Casimir bounds for Ni₃Cu as a square with coupled diagonals

Sites 1, 2, 4 are Ni²⁺ (s = 1); site 3 is Cu²⁺ (s = 1/2). H = Σ J Sᵢ·Sⱼ over 6 bonds (model values, cm⁻¹):
J = 40 on 1–3, 2–3, 3–4
J = 20 on 2–4
J = 4 on 1–2, 1–4
Bound E₀, the lowest of its 54 energies, by splitting H into solvable pieces.

Bounds are rounded outwards (lower ones down, upper ones up). Gaps come from the printed bounds.

If H is a sum of pieces, E₀ is at least the sum of their lowest eigenvalues. S(A) sums the spins on the sites A, so S(A)² = Σ s(s+1) + 2Σ Sᵢ·Sⱼ. Two such spins of sizes a and b, coupled to c (written a ⊗ b → c), have S(A)·S(B) = [c(c+1) − a(a+1) − b(b+1)]/2. Images are under (2 4).

Minimizing each bond, E₀ ≥ −2×4×1×(1 + 1) − 3×40×(1/2)×(1 + 1) − 20×1×(1 + 1) = −176. That would need S₁·S(2,3,4) = −2×2 − 1 = −5, below its minimum −3.5.

A star is a site with some of its neighbours. A linear program shares the couplings among stars:
  40 S₃·S(1,2,4) ≥ −40×(1/2)×(3 + 1) = −80
  4 S₂·S(1,4) ≥ −4×1×(2 + 1) = −12; likewise S₄·S(1,2)
  12 S₂·S₄ ≥ −12×1×(1 + 1) = −24
Pairs in several pieces get their full J: 12 + 2×4 = 20 on 2–4 (and pairs equivalent by symmetry). So E₀ ≥ −80 − 2×12 − 24 = −128. No weights do better: ⟨Sᵢ·Sⱼ⟩ = −1 on 1–2, 1–3, 1–4; −0.5 on 2–3, 3–4; −2 on 2–4 obeys all such inequalities at this energy. But it makes S(1,2,3,4)² = 6.75 + 2×(−3×1 − 2×0.5 − 2) = −5.25, below its minimum 0.75.

Adding triangles and tetrahedra:
  2 S(1,2,3,4)² ≥ 2×(1/2)×(3/2) = 1.5
  4 S₃·S(1,2,4) ≥ −4×(1/2)×(3 + 1) = −8
  8 S(2,3,4)² ≥ 8×(1/2)×(3/2) = 6
  16 S₃·S(1,2) ≥ −16×(1/2)×(2 + 1) = −24; likewise S₃·S(1,4)
Pairs in several pieces get their full J: 2×16 + 2×4 = 40 on 1–3, 2–3; 16 + 4 = 20 on 2–4 (and pairs equivalent by symmetry). Subtract the squares' s(s+1) terms, 22×2 + 10×0.75 = 51.5. So E₀ ≥ 1.5 − 8 + 6 − 2×24 − 51.5 = −100. Bicliques such as S(1,2)·S(3,4) gain nothing.

S(A)², S(B)² and S(A)·S(B) commute, so mixed pieces are solvable too, bonded or not:
  40 S₃·S(1,2,4) + 5 S(1,2,4)² is least at 1/2 ⊗ 2 → 3/2: 40×(−1.5) + 5×6 = −30
  −6 S₁·S(2,4) + 5 S(2,4)² is least at 1 ⊗ 0 → 1: −6×0 + 5×0 = 0
Pairs in several pieces get their full J: 10 − 6 = 4 on 1–2; 2×10 = 20 on 2–4. Subtract the squares' s(s+1) terms, 25×2 = 50. So E₀ ≥ −30 − 50 = −80.

Any state's mean energy bounds E₀ from above. A collinear state with 2, 3 down frustrates 1–4, 2–3 and gives −3×20 − 4 + 4 + 20 = −40. In a coupled state Sᵢ acts as gᵢS(A) (projection theorem), with g = 1 at first. Joining A to B adds the energy K times the product S(A)·S(B), where K = Σ J gᵢgⱼ over the bonds between them:
  S₂ with S₄, 1 ⊗ 1 → 0: product (0 − 2 − 2)/2 = −2, K = 20, energy −40.
  S₁ with S₃, 1 ⊗ 1/2 → 1/2: product (0.75 − 2 − 0.75)/2 = −1, K = 40, energy −40.
So E₀ ≤ −2×40 = −80, with S = 1/2 carried by S(1,3).

method | certified E₀ | relative gap to −80.000
6 bonds | ≥ −176.000 | 120%
+ 16 stars | ≥ −128.000 | 60%
+ 5 triangles and tetrahedra | ≥ −100.000 | 25%
+ 3 bicliques | ≥ −100.000 | 25%
2 pieces as above | ≥ −80.000 | 0
SDP, ⟨O†O⟩ ≥ 0 for O linear in the spins (4 moments, <0.1 s) | ≥ −109.992 | 37%
SDP, O quadratic (13 moments, <0.1 s) | ≥ −80.879 | 1.1%
collinear | ≤ −40.000 | 50%
coupled | ≤ −80.000 | 0

The bounds meet: E₀ = −80 cm⁻¹ exactly, and the coupled state minimizes every piece of the last split at once.